Weighted cluster bounds for the Hubbard model on the sawtooth chain at n = 1

Spin-½ electrons move on an infinite one-dimensional lattice with sites A and B in each cell. Each cell's bonds, with the far end's cell offset in brackets, are of two types:
  α (base): A–A(1), with t = 1
  β (teeth): A–B, B–A(1), with t = 1.5
Coordination numbers are 4 for A, and 2 for B.

  H = −Σ_bonds t T_ij + Σ_sites U d_i,

with T_ij = Σ_σ (c†_iσ c_jσ + h.c.), n_i = n_i↑ + n_i↓ and d_i = n_i↑ n_i↓. Here U = 2. There is n = 1 electron per site, and e is the ground-state energy per site. How well do clusters of 2 to 8 sites, and stars, bound e from below?

Bounds are rounded outwards (lower ones down, upper ones up), and levels are rounded down unless marked “about”. Unless stated otherwise, gaps and percentages come from the printed numbers.

Single bonds. Sharing each site's terms equally among its bonds writes H − μ Σ n_i, with μ = 1, as a sum of two-site operators h.
  α, 1 per cell (1 = A, 2 = A): h = −T_12 + 0.5(d_1 + d_2) − 0.25(n_1 + n_2). Its covalent and even ionic singlets form [[−0.5, −2], [−2, 0]]. With N = 0 to 4 electrons the lowest levels are 0, −1.25, −0.25 − 0.25√65 ≥ −2.2656, −1.25 and 0.
  β, 2 per cell (1 = A, 2 = B): h = −1.5 T_12 + 0.5 d_1 + d_2 − 0.25 n_1 − 0.5 n_2. Its covalent and even ionic singlets form [[−0.75, −3], [−3, 0]]. The levels are 0, −0.375 − 0.125√145 ≥ −1.8802, −0.375 − 0.375√65 ≥ −3.3984, −0.375 − 0.125√145 ≥ −1.8802 and 0.
A cell has ⟨Σ n_i⟩ = 2, so e ≥ [−2.2656 + 2 × (−3.3984) + 1 × 2]/2 = −3.5312.

Stars. Give each site its own terms, with μ = 1, and half of each of its bonds. Its neighbours then enter through a single orbital 2, with hopping ½√(Σt²).
  A: Σt² = 2 × 1² + 2 × 1.5², so h = −√1.625 T_12 + 2 d_1 − n_1, with lowest levels 0, −0.5 − 0.25√30 ≥ −1.8694, −0.5 − 1.5√3 ≥ −3.0981, −0.5 − 0.25√30 ≥ −1.8694 and 0 for N = 0 to 4.
  B: Σt² = 2 × 1.5², so h = −√1.125 T_12 + 2 d_1 − n_1, with lowest levels 0, −0.5 − 0.25√22 ≥ −1.6727, −0.5 − 0.5√19 ≥ −2.6795, −0.5 − 0.25√22 ≥ −1.6727 and 0 for N = 0 to 4.
So e ≥ [−3.0981 − 2.6795 + 1 × 2]/2 = −1.8888.

Upper bounds come from trial states. Uncorrelated sites, filled at random so as to minimize just the on-site terms, have energy 0. A Hartree–Fock state with no appreciable local spins and about equal densities on equivalent sites gives e ≤ −1.59414. Matrix-product states of bond dimension 16 and 40 give e ≤ −1.63194 and −1.63201. A gap is the distance from a lower bound to −1.63201, relative to the energy 1.63201 gained over the uncorrelated sites.

Anderson's clusters. Averaging a ground state over the lattice's symmetries keeps its energy and gives equivalent terms equal means. So if a cluster operator h has the same total coefficient, for each type of term, as one cell of H − μ Σ n_i, then 2e − 2μ = ⟨h⟩, which is at least the lowest level λ of h over all sectors of particle number and Sᶻ. Each bound has its own best μ, and a cluster's means refer to a mixture of the lowest states of h with the right density. The table gives the lower bound on e when each total is shared equally, and when the shares are optimized. Sites are named by position, so B1 is site B of cell 1.
row | sites | shape | bonds | largest sector | equal weights | optimized | gap | seconds
(a) | A0 B0 A1 | triangle | 1α 2β | 9 | −1.71957 | −1.71957 | 5.4% | <0.1
(b) | A0 B0 A1 B1 | triangle, one dangling site | 1α 3β | 36 | −1.98625 | −1.67210 | 2.5% | <0.1
(c) | A0 B0 A1 B1 A2 | two triangles | 2α 4β | 100 | −1.68309 | −1.65569 | 1.5% | 0.1
(d) | A0 B0 A1 B1 A2 B2 | two triangles, one dangling site | 2α 5β | 400 | −1.83165 | −1.64940 | 1.1% | 0.8
(e) | A0 B0 A1 B1 A2 B2 A3 | three triangles | 3α 6β | 1225 | −1.66680 | −1.64077 | 0.54% | 1
(f) | A0 B0 A1 B1 A2 B2 A3 B3 | three triangles, one dangling site | 3α 7β | 4900 | −1.77137 | −1.63906 | 0.43% | 28
With equal weights (b), (d) and (f) each lose to some smaller cluster. Optimized, (c) with 5 sites beats every equal-weight row.

Number the sites as listed, from 1. Row (b) has bonds α 13, β 12 23 34. Its optimized weights, at μ = 2.66, round to
  h = −T_13 − 1.27 T_12 − 1.49 T_23 − 0.24 T_34 + 0.57 d_1 + 1.43 d_3 + 2.14 d_2 − 0.14 d_4 − 1.14 n_1 − 1.52 n_3 − 2.83 n_2 + 0.17 n_4.
With 0, 1, 2, … electrons the lowest levels are about 0.00, −4.56, −8.50, −8.661, −8.665, −8.665, −8.35, −7.80, −6.64. The proved minimum gives e ≥ [−8.66525 + 2.66 × 2]/2 ≥ −1.67263. A separate certificate, not shown, has less rounded coefficients, and its own minimum over all particle numbers gives −1.67210.

Row (c) has bonds α 13 35, β 12 23 34 45. Its optimized weights, at μ = 2.59, round to
  h = −(T_13 + T_35)/2 − 1.32(T_12 + T_45)/2 − 1.68(T_23 + T_34)/2 + 0.33(d_1 + d_5)/2 + 1.67 d_3 + 2(d_2 + d_4)/2 − 0.98(n_1 + n_5)/2 − 1.61 n_3 − 2.59(n_2 + n_4)/2.
The levels are about 0.00, −3.02, −5.68, −7.20, −8.494, −8.491, −8.44, −8.30, −8.06, −7.45, −6.36. The proved minimum gives e ≥ [−8.49389 + 2.59 × 2]/2 ≥ −1.65695. A separate certificate with less rounded coefficients gives −1.65569.

Row (d) has bonds α 13 35, β 12 23 34 45 56. Its optimized weights, at μ = 2.51, round to
  h = −0.4 T_13 − 0.6 T_35 − 0.45 T_12 − 0.58 T_23 − 0.91 T_34 − 0.91 T_45 − 0.15 T_56 + 0.15 d_1 + 1.18 d_3 + 0.67 d_5 + 0.71 d_2 + 1.26 d_4 + 0.03 d_6 − 0.37 n_1 − 1.36 n_3 − 0.78 n_5 − 0.98 n_2 − 1.58 n_4 + 0.05 n_6.
The levels are about 0.00, −3.03, −5.74, −7.10, −8.26, −8.307, −8.320, −8.313, −8.18, −7.92, −7.55, −6.91, −6.04. The proved minimum gives e ≥ [−8.32026 + 2.51 × 2]/2 = −1.65013. A separate certificate with less rounded coefficients gives −1.64940.

Row (e) has bonds α 13 35 57, β 12 23 34 45 56 67. In its certificate, at μ = 2.52, h is the sum over rows of the coefficient times the average of the operators.
operators | equal share | mean at equal shares (uncertified) | optimized coefficient, rounded
T_ij on α bonds, total −1:
  T_13, T_57 | 2/3 | 0.49 | −0.39
  T_35 | 1/3 | 0.56 | −0.61
T_ij on β bonds, total −3:
  T_12, T_67 | 1/3 | 1.28 | −0.5
  T_23, T_56 | 1/3 | 1.15 | −0.76
  T_34, T_45 | 1/3 | 1.23 | −1.74
d_i on A, total 2:
  d_1, d_7 | 1/2 | 0.20 | 0.11
  d_3, d_5 | 1/2 | 0.15 | 1.89
d_i on B, total 2:
  d_2, d_6 | 2/3 | 0.24 | 0.82
  d_4 | 1/3 | 0.26 | 1.18
n_i on A, total −2.52:
  n_1, n_7 | 1/2 | 1.03 | −0.38
  n_3, n_5 | 1/2 | 0.84 | −2.14
n_i on B, total −2.52:
  n_2, n_6 | 2/3 | 1.05 | −0.98
  n_4 | 1/3 | 1.10 | −1.54
The levels are about 0.00, −2.89, −5.46, −6.35, −7.17, −7.79, −8.320, −8.322, −8.311, −8.26, −8.20, −7.89, −7.54, −6.86, −6.08. The proved minimum gives e ≥ [−8.32166 + 2.52 × 2]/2 = −1.64083. A separate certificate with less rounded coefficients gives −1.64077. Equal weights let ⟨n_1⟩ exceed ⟨n_3⟩ by 0.19, and the optimum brings both to about 0.91.

Reweighting (e) gains 0.02603, or 75% of its gap at equal weights. By the unrounded bounds of separate runs, reweighting only n_i gives 46% of that gain, only T_ij gives 13% and only d_i gives 12%. Reweighting all but n_i gives 26%, all but T_ij gives 68% and all but d_i gives 60%.

The gap 0.00876 of (e) splits among the terms of H by the difference of their uncertified means:
term | coefficient per site | mean in the bound | in the best trial state | part of the gap
T_ij on α bonds | −0.5 | 0.52844 | 0.58996 | −0.0308
T_ij on β bonds | −1.5 | 1.19851 | 1.17833 | 0.0303
d_i on A | 1 | 0.16875 | 0.16842 | −0.0003
d_i on B | 1 | 0.25247 | 0.26203 | 0.0096

Result: −1.63906 ≤ e ≤ −1.63201, a gap of 0.43%. The lower bound comes from row (f), by a separate certificate that is not shown. The best mean-field energy found, −1.59414, is too high by 0.03787 to 0.04492.